Five particles with a Coulomb-plus-linear potential in two dimensions: the lowest level of each permutation symmetry

Five particles of equal mass move in the two-dimensional continuum at zero total momentum, with H = Σpᵢ²/2m + Σv(rᵢⱼ) over 10 pairs and v(r) = r − 2/r. Units are ħ = m = 1. Functions of their positions are sorted by Young diagrams, from the symmetric [5] to the antisymmetric [1,1,1,1,1]. Bound the bottom E of the spectrum for each diagram. Which orderings follow?

Bounds and ranges are rounded outwards (lower ends down, upper ends up). Gaps come from the printed numbers.

Pairs. At zero total momentum H is the sum over pairs of ap² + v with a = 2/5 (Hall–Post), so an even pair is above that operator's lowest even level, and an odd pair above its lowest odd one. These are at least −9.802 and −0.110. On average, even pairs outnumber odd ones by the diagram's content, Σ(column − row).
Stars. H is also half the sum, over each choice of a central particle, of the others moving independently around it in ap² + v with a = 1/4 (Lévy-Leblond). They must fill its levels as if each column of the diagram were one kind of fermion. Let Fₙ be the sum of the lowest n states; labels such as 1p count the levels within a partial wave. A column of length n then contributes [(5 − n)Fₙ + nFₙ₋₁]/2. The lowest states are at or above −15.876 (1s), −1.095 (1p ×2) and −0.973 (2s).
diagram | content | even, odd pairs | pairs: E ≥
[5] | 10 | 10, 0 | −98.02
[4,1] | 5 | 7.5, 2.5 | −73.79
[3,2] | 2 | 6, 4 | −59.26
[3,1,1] | 0 | 5, 5 | −49.56
[2,2,1] | −2 | 4, 6 | −39.87
[2,1,1,1] | −5 | 2.5, 7.5 | −25.33
[1,1,1,1,1] | −10 | 0, 10 | −1.10
Stars beat pairs for none of these; for [1,1,1,1,1] they give 2.5 F₄ ≥ −47.60.

Upper bounds come from one determinant for each column, a product that has exactly that symmetry because the columns fill nested sets of oscillator orbitals, the lowest being exp(−r²/2s), filled in the order x, y, xx, xy, …. With Q quanta, their internal kinetic energy is (Q + 4)/2s, and their potential energy is a sum of Talmi integrals Iₖ, the means of v in the densities r²ᵏ exp(−r²/2s). As v is concave in r², any tangent α + λr² lies above it, and that solvable problem bounds E from the same side (envelope theory). The gap to the best lower bound is relative to the trial state's kinetic energy.
diagram | Q | ⟨V⟩ | s | E ≤ | envelope: E ≤ | gap
[5] | 0 | 10I₀ | 0.0248 | −76.55 | −21.13 | 27%
[4,1] | 1 | (15/2)I₀ + (5/2)I₁ | 0.0489 | −44.94 | −10.20 | 56%
[3,2] | 2 | (23/4)I₀ + (7/2)I₁ + (3/4)I₂ | 0.0832 | −27.07 | −3.21 | 89%
[3,1,1] | 2 | 5I₀ + 5I₁ | 0.0884 | −24.63 | −3.21 | 73%
[2,2,1] | 3 | (7/2)I₀ + (11/2)I₁ + I₂ | 0.137 | −12.99 | 1.90 | 105%
[2,1,1,1] | 4 | (19/8)I₀ + (15/2)I₁ − (17/8)I₂ + (9/4)I₃ | 0.187 | −5.67 | 5.97 | 92%
[1,1,1,1,1] | 6 | (79/8)I₁ − (19/4)I₂ + (39/8)I₃ | 0.306 | 6.63 | 12.40 | 47%

What follows. The bounds order 14 of the 21 pairs of diagrams, through chains of these steps: [5] is below [4,1], [3,2] and [3,1,1]; [4,1] is below [2,2,1] and [2,1,1,1]; [3,2] is below [2,1,1,1]; [3,1,1], [2,2,1] and [2,1,1,1] are below [1,1,1,1,1]. The step from [5] to [4,1] costs between 2.7 and 54.